A lower bound worked in full for SiNO, (5e, 4o)

The model geometry is linear, with these bond lengths in Å: N–O 1.19; Si–N 1.63. H is the Coulomb Hamiltonian of 5 electrons in the 4 natural orbitals of a ²B₁ CASSCF/def2-SVP solution, with 12 inner orbitals (8 a₁, 2 b₁, 2 b₂) kept full.

Orbitals (C2v labels; main atomic weights):
1 (b₂): O 2pπ
2 (a₁): σ(N–O); O 2p 53%, N 2p 35%
3 (b₁): mixed π; O 2p 62%, N 2p 20%
4 (a₁): σ*(N–O); O 2p 32%, N 2p 31%, N 2s 19%

With E_pq = Σ_σ a†_pσ a_qσ, and leaving out the constant energy of the nuclei and inner orbitals, H = Σ h_pq E_pq + ½ Σ (pq|rs)(E_pq E_rs − δ_qr E_ps). The integrals below, rounded to whole millihartrees (mEh), define this finite model, whose lower bounds say nothing about the continuum. Those not related to them by permutation symmetry are zero.
h₁₁ = −3108, h₂₂ = −3667, h₃₃ = −2568, h₄₄ = −2421, h₂₄ = 368
(11|11) = 725, (22|22) = 844, (33|33) = 522, (44|44) = 929, (11|22) = 645, (11|33) = 545, (11|44) = 680, (22|33) = 547, (22|44) = 856, (33|44) = 584
(12|12) = 42, (13|13) = 23, (14|14) = 34, (23|23) = 16, (24|24) = 227, (34|34) = 27
(11|24) = −141, (12|14) = −20, (22|24) = −32, (23|34) = −14, (24|33) = −82, (24|44) = −43

Enclose its lowest doublet energy E by a trial state and a certificate short enough to check.

Energy bounds are rounded outwards (lower ones down, upper ones up), and floors on eigenvalues and the certificate's constant are rounded down. Gaps come from the printed energies.

The determinant Φ with occupations |2210⟩ has E₀ = 2h₁₁ + 2h₂₂ + h₃₃ + (11|11) + (22|22) + 4(11|22) + 2(11|33) + 2(22|33) − 2(12|12) − (13|13) − (23|23) = −9908. These orthogonal functions have its spin:
E₄₂²Φ/2, with coupling to Φ (24|24) = 227, lies −2h₂₂ + 2h₄₄ − (22|22) + (44|44) − 4(11|22) + 4(11|44) − 2(22|33) + 2(33|44) + 2(12|12) − 2(14|14) + (23|23) − (34|34) = 2796 above it
E₄₁²Φ/2, with coupling to Φ (14|14) = 34, lies −2h₁₁ + 2h₄₄ − (11|11) + (44|44) − 4(11|22) − 2(11|33) + 4(22|44) + 2(33|44) + 2(12|12) + (13|13) − 2(24|24) − (34|34) = 2126 above it
On Φ and these, H − E₀ has the lower triangle [0; 227, 2796; 34, 42, 2126]. The coefficients 1, −0.08, −0.01 give E ≤ −9908 − 18.8258/1.0065 ≤ −9926.70. Full CI, which is numerically exact, gives E ≤ −9927.027, so the correlation energy E₀ − E is 19.027 mEh.

On 5 electrons, H is a sum over pairs of K = (h + h′)/4 + v, where h and h′ act on the pair's two electrons and v is their repulsion. A doublet has on average 4 singlet and 6 triplet pairs. Each costs at least K's lowest eigenvalue for its spin (the D condition). The normalized pair 11 has 2×(−3108)/4 + 725 = −829.0, and 12 has (−3108 − 3667)/4 + 645 ± 42. Here are K's blocks, as rounded lower triangles, each with a floor on its eigenvalues that was proved by exact elimination.
Singlet 11, 22, 24, 33, 44: [−829.0; 42.0, −989.5; −28.3, 84.9, −439.0; 23.0, 16.0, −19.8, −762.0; 34.0, 227.0, 69.3, 27.0, −281.5] ≥ −1067.4
Singlet 12, 14: [−1006.8; −69.0, −668.3] ≥ −1020.4
Singlet 13: −851.0
Singlet 23, 34: [−995.8; −4.0, −636.3] ≥ −995.9
Triplet 12, 14: [−1090.8; −29.0, −736.3] ≥ −1093.2
Triplet 13: −897.0
Triplet 23, 34: [−1027.8; −24.0, −690.3] ≥ −1029.5
Triplet 24: −893.0
So E ≥ −4×1067.4 − 6×1093.2 = −10828.8, a gap of 4739% of the correlation energy.

Holes give the Q condition. The full shell has the Fock elements F₁₁ = −3108 + 725 + 2×645 − 42 + 2×545 − 23 + 2×680 − 34 = 1258, F₂₂ = −3667 + 844 + 2×645 − 42 + 2×547 − 16 + 2×856 − 227 = 988, F₃₃ = −2568 + 522 + 2×545 − 23 + 2×547 − 16 + 2×584 − 27 = 1240, F₄₄ = −2421 + 929 + 2×680 − 34 + 2×856 − 227 + 2×584 − 27 = 2460 and F₂₄ = −119, and the energy tr(h + F) = −5818. Its 3 holes have −F for h and the same repulsion, and form 1.5 singlet and 1.5 triplet pairs.
Singlet 11, 22, 24, 33, 44: [−533.0; 42.0, −144.0; −28.3, 38.9, −641.0; 23.0, 16.0, −19.8, −718.0; 34.0, 227.0, 23.3, 27.0, −1531.0] ≥ −1569.0
Singlet 12, 14: [−436.0; −101.5, −1145.0] ≥ −1159.3
Singlet 13: −681.0
Singlet 23, 34: [−551.0; −36.5, −1239.0] ≥ −1241.0
Triplet 12, 14: [−520.0; −61.5, −1213.0] ≥ −1218.5
Triplet 13: −727.0
Triplet 23, 34: [−583.0; 8.5, −1293.0] ≥ −1293.2
Triplet 24: −1095.0
So E ≥ −5818 − 1.5×1569.0 − 1.5×1293.2 = −10111.3, a gap of 968%.

Subtracting squares first does better. Let γ_pq = ⟨E_pq⟩ and Γ_pq,rs = Σ_στ ⟨a†_pσ a†_qτ a_sτ a_rσ⟩ = Γ_qp,sr = Γ_rs,pq in a real state, so that ⟨H⟩ = Σ h_pq γ_pq + ½ Σ (pr|qs) Γ_pq,rs. ‖B‖² is ⟨B†B⟩ summed over any spin components, P†_pq = a†_p↑a†_q↓ + a†_q↑a†_p↓ (one term if p = q), T†_pq creates a normalized triplet pair, and σ_pq = a†_p σ a_q with Pauli's matrices.
s₁ = ‖P†₂₄ − 0.06P†₁₁‖² = 2.0036 − 0.0036γ₁₁ − γ₂₂ − γ₄₄ + 0.0018Γ₁₁,₁₁ + Γ₂₄,₂₄ + Γ₂₄,₄₂ − 0.12Γ₁₁,₂₄
s₂ = ‖σ₂₄ − 0.08σ₂₂ − 0.08σ₄₂ + 0.02σ₃₃‖² = 0.0384γ₂₂ + 0.0012γ₃₃ + 3γ₄₄ − 0.48γ₂₄ − 0.0192Γ₂₂,₂₂ + 0.0032Γ₂₃,₂₃ + 0.0064Γ₂₃,₃₂ − 2.0128Γ₂₄,₂₄ − 1.0064Γ₂₄,₄₂ − 0.0012Γ₃₃,₃₃ + 0.4416Γ₂₂,₂₄ + 0.48Γ₂₂,₄₄ − 0.0736Γ₂₃,₃₄ − 0.0368Γ₂₃,₄₃
s₃ = ‖P†₂₂ − 0.17P†₁₁ + 0.06P†₄₄‖² = 1.0325 − 0.0289γ₁₁ − γ₂₂ − 0.0036γ₄₄ + 0.01445Γ₁₁,₁₁ + 0.5Γ₂₂,₂₂ + 0.0018Γ₄₄,₄₄ − 0.17Γ₁₁,₂₂ − 0.0102Γ₁₁,₄₄ + 0.06Γ₂₂,₄₄
s₄ = ‖T†₁₃‖² = 3 − 1.5γ₁₁ − 1.5γ₃₃ + 0.5Γ₁₃,₁₃ − 0.5Γ₁₃,₃₁
s₅ = ‖P†₁₁ + 0.16P†₂₂ + 0.11P†₄₄‖² = 1.0377 − γ₁₁ − 0.0256γ₂₂ − 0.0121γ₄₄ + 0.5Γ₁₁,₁₁ + 0.0128Γ₂₂,₂₂ + 0.00605Γ₄₄,₄₄ + 0.16Γ₁₁,₂₂ + 0.11Γ₁₁,₄₄ + 0.0176Γ₂₂,₄₄
s₆ = ‖P†₁₃‖² = 2 − γ₁₁ − γ₃₃ + Γ₁₃,₁₃ + Γ₁₃,₃₁
s₇ = ‖P†₁₄ − 0.97P†₁₂‖² = 3.8818 − 1.9409γ₁₁ − 0.9409γ₂₂ − γ₄₄ + 1.94γ₂₄ + 0.9409Γ₁₂,₁₂ + 0.9409Γ₁₂,₂₁ + Γ₁₄,₁₄ + Γ₁₄,₄₁ − 1.94Γ₁₂,₁₄ − 1.94Γ₁₂,₄₁
s₈ = ‖P†₃₃ + 0.25P†₁₁‖² = 1.0625 − 0.0625γ₁₁ − γ₃₃ + 0.03125Γ₁₁,₁₁ + 0.5Γ₃₃,₃₃ + 0.25Γ₁₁,₃₃
s₉ = ‖E₂₄ + 0.23E₃₃ + 0.08E₄₂ − 0.23‖² = 0.0529 + 0.0064γ₂₂ − 0.0529γ₃₃ + γ₄₄ − 0.4968γ₂₄ + 1.0064Γ₂₄,₄₂ + 0.0529Γ₃₃,₃₃ + 0.16Γ₂₂,₄₄ + 0.4968Γ₂₃,₄₃
s₁₀ = ‖P†₁₂ + 0.97P†₁₄‖² = 3.8818 − 1.9409γ₁₁ − γ₂₂ − 0.9409γ₄₄ − 1.94γ₂₄ + Γ₁₂,₁₂ + Γ₁₂,₂₁ + 0.9409Γ₁₄,₁₄ + 0.9409Γ₁₄,₄₁ + 1.94Γ₁₂,₁₄ + 1.94Γ₁₂,₄₁

In ⟨H⟩ − 464.1s₁ − 373s₂ − 19s₃ − 187.3s₄ − 284s₅ − 103.3s₆ − 25s₇ − 84.2s₈ − 181s₉ − 5s₁₀, these coefficients change:
constant: −2.0036×464.1 − 1.0325×19 − 3×187.3 − 1.0377×284 − 2×103.3 − 3.8818×25 − 1.0625×84.2 − 0.0529×181 − 3.8818×5 ≥ −2228.19
γ₁₁: −3108 + 0.0036×464.1 + 0.0289×19 + 1.5×187.3 + 284 + 103.3 + 1.9409×25 + 0.0625×84.2 + 1.9409×5 ≈ −2374.04
γ₂₂: −3667 + 464.1 − 0.0384×373 + 19 + 0.0256×284 + 0.9409×25 − 0.0064×181 + 5 ≈ −3163.59
γ₃₃: −2568 − 0.0012×373 + 1.5×187.3 + 103.3 + 84.2 + 0.0529×181 ≈ −2090.42
γ₄₄: −2421 + 464.1 − 3×373 + 0.0036×19 + 0.0121×284 + 25 − 181 + 0.9409×5 ≈ −3223.69
γ₂₄: 736 + 0.48×373 − 1.94×25 + 0.4968×181 + 1.94×5 ≈ 966.16
Γ₁₁,₁₁: 362.5 − 0.0018×464.1 − 0.01445×19 − 0.5×284 − 0.03125×84.2 ≈ 216.76
Γ₁₂,₁₂: 645 − 0.9409×25 − 5 ≈ 616.48
Γ₁₂,₂₁: 42 − 0.9409×25 − 5 ≈ 13.48
Γ₁₃,₁₃: 545 − 0.5×187.3 − 103.3 = 348.05
Γ₁₃,₃₁: 23 + 0.5×187.3 − 103.3 = 13.35
Γ₁₄,₁₄: 680 − 25 − 0.9409×5 ≈ 650.3
Γ₁₄,₄₁: 34 − 25 − 0.9409×5 ≈ 4.3
Γ₂₂,₂₂: 422 + 0.0192×373 − 0.5×19 − 0.0128×284 ≈ 416.03
Γ₂₃,₂₃: 547 − 0.0032×373 ≈ 545.81
Γ₂₃,₃₂: 16 − 0.0064×373 ≈ 13.61
Γ₂₄,₂₄: 856 − 464.1 + 2.0128×373 ≈ 1142.67
Γ₂₄,₄₂: 227 − 464.1 + 1.0064×373 − 1.0064×181 ≈ −43.87
Γ₃₃,₃₃: 261 + 0.0012×373 − 0.5×84.2 − 0.0529×181 ≈ 209.77
Γ₄₄,₄₄: 464.5 − 0.0018×19 − 0.00605×284 ≈ 462.75
Γ₁₁,₂₂: 42 + 0.17×19 − 0.16×284 = −0.21
Γ₁₁,₂₄: −40 + 0.12×464.1 ≈ 15.69
Γ₁₁,₃₃: 23 − 0.25×84.2 = 1.95
Γ₁₁,₄₄: 34 + 0.0102×19 − 0.11×284 ≈ 2.95
Γ₁₂,₁₄: −282 + 1.94×25 − 1.94×5 = −243.2
Γ₁₂,₄₁: −40 + 1.94×25 − 1.94×5 = −1.2
Γ₂₂,₂₄: −64 − 0.4416×373 ≈ −228.72
Γ₂₂,₄₄: 227 − 0.48×373 − 0.06×19 − 0.0176×284 − 0.16×181 ≈ 12.86
Γ₂₃,₃₄: −28 + 0.0736×373 ≈ −0.55
Γ₂₃,₄₃: −164 + 0.0368×373 − 0.4968×181 ≈ −240.19
Sharing each, unrounded, among its equal moments gives new integrals, and a new K.
Singlet 11, 22, 24, 33, 44: [−753.50; −0.21, −749.74; 11.10, 9.07, −498.02; 1.95, 16.00, −19.80, −625.67; 2.95, 12.86, 109.98, 27.00, −686.35] ≥ −754.64
Singlet 12, 14: [−754.45; −1.43, −744.84] ≥ −754.67
Singlet 13: at least −754.72
Singlet 23, 34: [−754.08; 0.40, −717.53] ≥ −754.09
Triplet 12, 14: [−781.41; −0.23, −753.43] ≥ −781.42
Triplet 13: at least −781.42
Triplet 23, 34: [−781.31; −0.95, −771.53] ≥ −781.41
Triplet 24: at least −410.28
So E ≥ −2228.19 − 4×754.72 − 6×781.42 = −9935.59, a gap of 45%, and with the short trial state −9935.59 ≤ E ≤ −9926.70.

What each square buys, with the weights optimized afresh each time:
square | E ≥ with those up to it | E ≥ with all but it
s₁ | −10554 | −10393
s₂ | −10337 | −10330
s₃ | −10257 | −9943.2
s₄ | −10197 | −10087.3
s₅ | −10111.7 | −10161
s₆ | −10030.2 | −10033.8
s₇ | −9998.2 | −9976.7
s₈ | −9966.9 | −9969.7
s₉ | −9940.6 | −9966.9
s₁₀ | −9934.2 | −9940.6

A semidefinite program over all squares of aa, a†a† and a†a (DQG) certifies −9927.430 (a gap of 2.1%, in 0.03 s). Adding T1 and T2′, the sums of two squares of cubic operators whose three-electron terms cancel, gives −9927.028 (exact but for rounding).